A particle in a wavy disc with the harmonics 3 and 5

A hard wall follows (0.6ρ cos t, ρ sin t), with ρ = 1 + 0.15 cos 3t − 0.05 cos 5t. Bound the lowest eigenvalue λ of the continuum −∇² inside.

Bounds, including those on the sums u and v, are rounded outwards (lower ones down, upper ones up). Percentages come from the printed bounds.

The area is 0.6075π, so Faber–Krahn gives λ ≥ 9.519. In polar coordinates, these two sums solve −∇²ψ = k²ψ exactly, for k = 3.28 and 3.45:

u = J₀(3.28r) + 0.2 J₁(3.28r) cos θ − 0.7 J₂(3.28r) cos 2θ + 0.38 J₃(3.28r) cos 3θ + 0.04 J₄(3.28r) cos 4θ − 2.4 J₅(3.28r) cos 5θ
v = J₀(3.45r) + 0.2 J₁(3.45r) cos θ − 0.49 J₂(3.45r) cos 2θ + 0.35 J₃(3.45r) cos 3θ − 0.49 J₄(3.45r) cos 4θ − 1.4 J₅(3.45r) cos 5θ

Along the part of the wall that symmetry doesn't repeat, with each term rounded to three decimals and left out if that gives zero:

t | r, θ | u on the wall | v on the wall
0° | 0.660, 0.0° | 0.130 + 0.112 − 0.272 + 0.059 + 0.002 − 0.024 = 0.007 | 0.068 + 0.109 − 0.201 + 0.062 − 0.026 − 0.018 = −0.006
15° | 0.694, 24.1° | 0.069 + 0.099 − 0.191 + 0.020 + 0.015 = 0.012 | 0.006 + 0.095 − 0.141 + 0.021 + 0.003 + 0.011 = −0.005
30° | 0.752, 43.9° | −0.032 + 0.073 − 0.012 − 0.053 − 0.003 + 0.034 = 0.007 | −0.095 + 0.068 − 0.009 − 0.055 + 0.041 + 0.025 = −0.025
45° | 0.766, 59.0° | −0.055 + 0.051 + 0.148 − 0.083 − 0.002 − 0.020 = 0.039 | −0.117 + 0.047 + 0.107 − 0.085 + 0.024 − 0.015 = −0.039
60° | 0.756, 70.9° | −0.038 + 0.033 + 0.244 − 0.068 + 0.001 − 0.045 = 0.127 | −0.101 + 0.031 + 0.177 − 0.070 − 0.010 − 0.033 = −0.006
75° | 0.827, 80.9° | −0.148 + 0.014 + 0.313 − 0.045 + 0.003 − 0.048 = 0.089 | −0.207 + 0.012 + 0.224 − 0.046 − 0.045 − 0.035 = −0.097
90° | 1.000, 90.0° | −0.340 + 0.336 + 0.007 = 0.003 | −0.373 + 0.228 − 0.096 = −0.241
105° | 1.129, 99.1° | −0.399 − 0.002 + 0.284 + 0.072 + 0.008 + 0.172 = 0.135 | −0.402 + 0.001 + 0.181 + 0.068 − 0.105 + 0.120 = −0.137
120° | 1.077, 109.1° | −0.384 − 0.008 + 0.250 + 0.125 + 0.002 + 0.199 = 0.184 | −0.400 − 0.003 + 0.164 + 0.121 − 0.027 + 0.141 = −0.004
135° | 0.883, 121.0° | −0.223 − 0.039 + 0.159 + 0.110 − 0.003 + 0.038 = 0.042 | −0.275 − 0.033 + 0.112 + 0.111 + 0.038 + 0.027 = −0.020
150° | 0.690, 136.1° | 0.076 − 0.079 − 0.011 + 0.044 − 0.002 − 0.023 = 0.005 | 0.013 − 0.076 − 0.008 + 0.045 + 0.031 − 0.017 = −0.012
165° | 0.576, 155.9° | 0.289 − 0.106 − 0.153 − 0.013 − 0.007 = 0.010 | 0.232 − 0.105 − 0.114 − 0.014 + 0.002 − 0.005 = −0.004
180° | 0.540, 180.0° | 0.357 − 0.116 − 0.209 − 0.036 + 0.001 + 0.010 = 0.007 | 0.303 − 0.116 − 0.157 − 0.038 − 0.013 + 0.007 = −0.014

A fine grid with a bound on the second derivative proves u ≥ 0.0022 and v ≤ −0.0012 on the whole wall. As v(0) = 1, a nodal domain of v lies inside, so λ ≤ 3.45² = 11.9025. If u were negative somewhere inside, that nodal domain would have the level 3.28², and so by Faber–Krahn an area of at least 0.5375π. For r ≤ 0.3, |Jₘ(x)| ≤ (x/2)ᵐ/m! gives u ≥ J₀(0.984) − 0.192 > 0. The remaining area 0.5175π is too small. So u is positive, and by Barta λ ≥ 3.28² = 10.7584. Linear programs for the coefficients, which must leave a margin for the gaps in the grid, give:

highest order | lower | upper | gap/upper | time
0 | 4.48 | none found | – | 0.2 s
1 | 5.0 | 16.0 | 69% | 0.4 s
2 | 9.4 | 13.1 | 28% | 0.4 s
4 | 10.3 | 12.3 | 16% | 0.5 s
7 | 10.91 | 11.79 | 7.5% | 0.8 s
11 | 11.18 | 11.55 | 3.2% | 1.1 s
17 | 11.25 | 11.48 | 2.0% | 1.7 s

The best lower bound, 11.25, beats Faber–Krahn by 18%.